The saturation field of a spin-½ Heisenberg strip with three sites, one square and six pentagons per cell

Each cell n ∈ ℤ has spins aₙ, bₙ and cₙ of length ½ (ħ = 1), and

H = H₀ − h Sᶻ_total, with H₀ = Σₙ [aₙ·bₙ + aₙ·bₙ₊₁ + bₙ·aₙ₊₁ + bₙ·cₙ₊₁ + cₙ·aₙ₊₂ + cₙ·cₙ₊₁].

Bracket h_sat, the least h at which the polarized state is a ground state.

Upper bounds are rounded up.

The polarized state has ⟨H₀⟩ = 1.5 per cell. A magnon (one spin lowered by a step) of momentum k costs an eigenvalue of h + T, where the Hermitian matrix T has

T_aa = −2, T_bb = −2, T_cc = −2 + cos k, T_ab = 0.5 + cos k, T_ac = 0.5 e^(−2ik), T_bc = 0.5 e^(ik).

With u = cos k, det(h + T) = h³ + uh² − 6h² − u²h − 5uh + 11.25h + 2u⁴ − 0.5u² + 5u − 6.5. This is h(h − 3.5)(h − 1.5) at k = 0 and (h − 2.5)(h² − 4.5h + 4) at k = π. Over all k, the largest root in h occurs at k = 0. Below it a magnon lowers the energy, so h_sat ≥ h₁ = 3.5, where det(h + T) = 2(u − 1)(u³ + u² − u − 1.125).

For each spin let ν = ½ − Sᶻ and β = S⁺. Then, summing the quadratic form over sites, H = const + β†(h + T)β + V, with

V = Σₙ [ν(aₙ)ν(bₙ) + ν(aₙ)ν(bₙ₊₁) + ν(bₙ)ν(aₙ₊₁) + ν(bₙ)ν(cₙ₊₁) + ν(cₙ)ν(aₙ₊₂) + ν(cₙ)ν(cₙ₊₁)].

Every part is nonnegative at h₁, so h_sat = h₁ exactly.

For comparison, H is the sum of the translates of

K = (1/2) (a₁·b₁ + a₂·b₂ + b₁·a₂ + b₂·a₃) + a₁·b₂ + b₁·c₂ + c₁·a₃ + c₁·c₂ − h[(1/3) (aᶻ₁ + aᶻ₂ + aᶻ₃) + (1/2) (bᶻ₁ + bᶻ₂ + cᶻ₁ + cᶻ₂)],

whose polarized state lies below all its states with 1, 2, 3 and 4 magnons beyond h ≈ 4.0784, 3.748, 3.171 and 2.594 respectively (no larger number needs more than the highest of these), so h_sat ≤ 4.079. Adding to K the best terms that cancel between translates gives 3.50001.

With coupling g on cₙ·cₙ₊₁, the cluster a₁…c₃ confirms each h₁ as h_sat to 0.00001:

g | h₁ | reached at
−1 | 3.5 | k = 0
0.25 | 3.5 | k = 0
0.5 | 3.5 | k = 0
1.5 | (11 + √33)/4 ≈ 4.1861 | k = π
2 | (13 + √57)/4 ≈ 5.1375 | k = π
3 | (17 + √129)/4 ≈ 7.0895 | k = π